Can H₇⁶⁺ as a pentagonal bipyramid hold together at any size?

Nuclei 1–5 (charge 1) are at height z = 0, 0.85a from the z axis, at azimuths 0°, 72°, …, 288°; nucleus 6 (charge 1) is at (0,0,0.6a); nucleus 7 (charge 1) is at (0,0,−0.6a). They are held fixed. An electron in ℝ³, at distances r₁, …, r₇ from them, has H = −½Δ − 1/r₁ − … − 1/r₇ in atomic units. Does its ground energy E(a), plus the nuclear repulsion, ever fall below hydrogen's −0.5? If the charges are multiplied by t, below which t* does some size fall under the scaled atom's −0.5t²?

Bounds are rounded outwards (lower ones down, upper ones up), with coefficients of −1/a² rounded up and sizes after "up to" rounded down. The gap comes from the printed bounds.

The point group D₅h makes the sites within {1–5} and {6,7} equivalent. The repulsion is u/a with u = 5/0.999 + 10/1.04 + 1/1.2 + 5/1.62, which with exact distances is between 18.5 and 18.6. So H₇⁶⁺ can be bound only where B = a(−0.5 − E) exceeds u.

Large a. For any vector field F, ‖∇ψ + Fψ‖² ≥ 0 shows that E is above the least value of W = potential + ½div F − ½F². Take F radial, of size Z(1 − r²/(0.49a)²), within 0.49a of each nucleus Z, and zero elsewhere. There the other charges Z′, at distances xa, attract by at most Φ/a + Gr/a², with Φ = Σ Z′/x and G = Σ Z′/(x(x − 0.49)). So W ≥ −Z²/2 − Φ/a − Gr/a² + (Z²r²/2 − 2Zr)/(0.49a)². Minimizing over r leaves −Z²/2 − Φ/a − (2 + 0.2401G/Z)²/(0.4802a²). Outside, W is harmonic, and it jumps up on leaving a sphere, so it is no lower. With exact distances and Φ and G rounded up, E is above the least of these:
site 1: Φ = 2/0.999 + 2/1.04 + 2/1.62 ≈ 5.17 and G = 2/(0.999×0.509) + 2/(1.04×0.550) + 2/(1.62×1.13) ≈ 8.53, giving −0.5 − 5.17/a − 34.2/a²;
site 6: Φ = 5/1.04 + 1/1.2 ≈ 5.64 and G = 5/(1.04×0.550) + 1/(1.2×0.71) ≈ 9.91, giving −0.5 − 5.64/a − 40/a².

Small a. E rises with a (Lieb–Simon) from the united atom's −24.5, so B ≤ u up to a = 18.5/24 ≥ 0.77. Birman–Schwinger floors carry that on. They keep 2 shells of Sturmians a site, and overstate the attraction by giving all later shells the next one's strength, 1/3:
E(0.77) ≥ −7.98 covers a ≤ 18.5/7.48, so up to 2.4.
E(2.4) ≥ −4.56 covers a ≤ 18.5/4.06, so up to 4.5.
From 4.5 on, the large-a formula gives B ≤ 14.6 ≤ 18.5. So no size of this H₇⁶⁺ is bound. With 1 shell the steps only get to 2.4. It takes 2 steps with 2 shells (20 ms) and 2 steps with 3 shells (30 ms).

Charges times t, at size a/t, have t² times the energy and t³ times the repulsion, so t* = sup B/u. (Below it the cluster beats one atom and bare nuclei, though it may still break up in other ways.) The floors below use 19 shells, or where starred Neumann bracketing with a sphere around each nucleus. Between rows E rises, and a²E lies above its chord, being a minimum of functions linear in a. That gives a ceiling on B throughout the stretch from the row before. The last column, from Gaussians, is uncertified.
a | E ≥ | B ≤ | B ≤, throughout | B ≈
0.5 | −10.44 | 4.97 | 5.22 | 4.97
1 | −6.497 | 6.00 | 6.00 | 6.00
1.5 | −4.750 | 6.38 | 6.38 | 6.37
2 | −3.758 | 6.52 | 6.52 | 6.51
2.5 | −3.117 | 6.55 | 6.55 | 6.54
3 | −2.669 | 6.51 | 6.55 | 6.50
4 | −2.085 | 6.34 | 6.51 | 6.33
5 | −1.726 | 6.13 | 6.34 | 6.12
6 | −1.490 | 5.94 | 6.13 | 5.92
8 | −1.225 | 5.80 | 5.96 | 5.71
10 | −1.086 | 5.86 | 5.90 | 5.67
12 | −0.9996 | 6.00 | 6.00 | 5.65
15 | −0.9231 | 6.35 | 6.35 | 5.65
20 | −0.8652 | 7.31 | 7.31 | 5.64
25 | −0.7850* | 7.13 | 7.37 | 5.64
Beyond 25, the large-a formula gives B ≤ 7.24. At a = 2.5 a Sturmian trial function has E ≤ −3.115, so B reaches 6.53. The ceiling 7.37 comes from 20 ≤ a ≤ 25, where B is really about 5.64, so most of the slack there is in the floors. So 6.53/18.6 ≤ t* ≤ 7.37/18.5, or t* is in [0.351, 0.399], a gap of 14% of the lower end.